Power iteration with two-sided bounds for the spin-1/2 XXZ model on a graph of five sites and eight bonds

The bonds ⟨ij⟩ are 1–2, 1–3, 2–3, 2–4, 2–5, 3–4, 3–5, 4–5. H = Σ J [Δ SᵢᶻSⱼᶻ − SᵢˣSⱼˣ − SᵢʸSⱼʸ], in the sector whose total Sᶻ is N below its maximum. Enclose the lowest eigenvalue E₀ for
  (a) N = 2; J = 4; Δ = 1
  (b) N = 2; J = 4; Δ = 1/2
  (c) N = 2; J = 4 on 2–3, 4–5 and 8 elsewhere; Δ = 1/2
  (d) N = 2; J = 8 on 1–2, 1–3, 2–3 and 4 elsewhere; Δ = 1

Bounds are rounded outwards (lower ones down, upper ones up). Percentages come from the rounded numbers as printed.

(a) No off-diagonal element is positive, so by Perron–Frobenius some ground state is nonnegative and has every symmetry. Up to the site permutations (2 3) and (4 5), the amplitudes (with their weights) are ψ₁ on ↓↓↑↑↑ (2), ψ₂ on ↓↑↑↓↑ (2), ψ₃ on ↑↓↓↑↑ (1), ψ₄ on ↑↓↑↓↑ (4), ψ₅ on ↑↑↑↓↓ (1). The weight w counts the configurations that share an amplitude. H is symmetric for the squared norm Σ wψ², and ⟨H⟩ = Σ wψ(Hψ)/Σ wψ². On the amplitudes, H acts as
  (Hψ)₁ = −2ψ₁ − 4ψ₂ − 2ψ₃
  (Hψ)₂ = −4ψ₁ − 4ψ₂ − 4ψ₄
  (Hψ)₃ = −4ψ₁ − 4ψ₃ − 8ψ₄
  (Hψ)₄ = −2ψ₂ − 2ψ₃ − 6ψ₄ − 2ψ₅
  (Hψ)₅ = −8ψ₄

For any positive ψ, E₀ lies between the least and the greatest ratio Hψ/ψ (Collatz–Wielandt), taken entry by entry. A well-chosen constant minus H amplifies the ground state. Apply −H repeatedly, removing common factors. Each row gives valid bounds, rounded outwards, with the first entry that sets each, and the best are kept:
ψ | Hψ | least ratio | greatest ratio
(1, 1, 1, 1, 1) | (−8, −12, −16, −12, −8) | −16.0000 (ψ₃) | −8.0000 (ψ₁)
(2, 3, 4, 3, 2) | (−24, −32, −48, −36, −24) | −12.0000 (ψ₁) | −10.6666 (ψ₂)
(6, 8, 12, 9, 6) | (−68, −92, −144, −106, −72) | −12.0000 (ψ₃) | −11.3333 (ψ₁)
(34, 46, 72, 53, 36) | (−396, −532, −848, −626, −424) | −11.8114 (ψ₄) | −11.5652 (ψ₂)
(198, 266, 424, 313, 212) | (−2308, −3108, −4992, −3682, −2504) | −11.8114 (ψ₅) | −11.6565 (ψ₁)
The last ψ has ⟨H⟩ = −9824744/836516 ≤ −11.7448.

Hence −11.8114 ≤ E₀ ≤ −11.7448, a gap of 0.86% of the trial energy's depth below the best unsymmetrized configuration (at −4). Numerically (uncertified) E₀ ≈ −11.7451, so the lower bound has over 99% of the slack.

(b) Now
  (Hψ)₁ = −2ψ₁ − 4ψ₂ − 2ψ₃
  (Hψ)₂ = −4ψ₁ − 3ψ₂ − 4ψ₄
  (Hψ)₃ = −4ψ₁ − 2ψ₃ − 8ψ₄
  (Hψ)₄ = −2ψ₂ − 2ψ₃ − 5ψ₄ − 2ψ₅
  (Hψ)₅ = −8ψ₄

Apply 1 − H repeatedly:
ψ | Hψ | least ratio | greatest ratio
(1, 1, 1, 1, 1) | (−8, −11, −14, −11, −8) | −14.0000 (ψ₃) | −8.0000 (ψ₁)
(3, 4, 5, 4, 3) | (−32, −40, −54, −44, −32) | −11.0000 (ψ₄) | −10.0000 (ψ₂)
(35, 44, 59, 48, 35) | (−364, −464, −642, −516, −384) | −10.9715 (ψ₅) | −10.4000 (ψ₁)
(399, 508, 701, 564, 419) | (−4232, −5376, −7510, −6076, −4512) | −10.7731 (ψ₄) | −10.5826 (ψ₂)
The last ψ has ⟨H⟩ = −29701646/2773876 ≤ −10.7076.

Hence −10.7731 ≤ E₀ ≤ −10.7076, a gap of 0.75% of the trial energy's depth below the best unsymmetrized configuration (at −2). Numerically E₀ ≈ −10.7087, so the lower bound has 98% of the slack.

(c) Now
  (Hψ)₁ = −2ψ₁ − 8ψ₂ − 4ψ₃
  (Hψ)₂ = −8ψ₁ − 4ψ₂ − 8ψ₄
  (Hψ)₃ = −8ψ₁ − 5ψ₃ − 16ψ₄
  (Hψ)₄ = −4ψ₂ − 4ψ₃ − 5ψ₄ − 4ψ₅
  (Hψ)₅ = −16ψ₄ − ψ₅

Apply 4 − H repeatedly:
ψ | Hψ | least ratio | greatest ratio
(1, 1, 1, 1, 1) | (−14, −20, −29, −17, −17) | −29.0000 (ψ₃) | −14.0000 (ψ₁)
(6, 8, 11, 7, 7) | (−120, −136, −215, −139, −119) | −20.0000 (ψ₁) | −17.0000 (ψ₂)
(144, 168, 259, 167, 147) | (−2668, −3160, −5119, −3131, −2819) | −19.7645 (ψ₃) | −18.5277 (ψ₁)
The last ψ has ⟨H⟩ = −5661866/298166 ≤ −18.9889.

Hence −19.7645 ≤ E₀ ≤ −18.9889, a gap of 5.5% of the trial energy's depth below the best unsymmetrized configuration (at −5). Numerically E₀ ≈ −18.9995, so the lower bound has 99% of the slack.

(d) Now
  (Hψ)₁ = −5ψ₁ − 4ψ₂ − 4ψ₃
  (Hψ)₂ = −4ψ₁ − 5ψ₂ − 8ψ₄
  (Hψ)₃ = −8ψ₁ − 5ψ₃ − 8ψ₄
  (Hψ)₄ = −4ψ₂ − 2ψ₃ − 9ψ₄ − 2ψ₅
  (Hψ)₅ = −8ψ₄ + 3ψ₅

Apply 2 − H repeatedly:
ψ | Hψ | least ratio | greatest ratio
(1, 1, 1, 1, 1) | (−13, −17, −21, −17, −5) | −21.0000 (ψ₃) | −5.0000 (ψ₅)
(15, 19, 23, 19, 7) | (−243, −307, −387, −307, −131) | −18.7143 (ψ₅) | −16.1578 (ψ₂)
(273, 345, 433, 345, 145) | (−4477, −5577, −7109, −5641, −2325) | −16.4181 (ψ₃) | −16.0344 (ψ₅)
The last ψ has ⟨H⟩ = −17492474/1071722 ≤ −16.3218.

Hence −16.4181 ≤ E₀ ≤ −16.3218, a gap of 0.85% of the trial energy's depth below the best unsymmetrized configuration (at −5). Numerically E₀ ≈ −16.3226, so the lower bound has over 99% of the slack.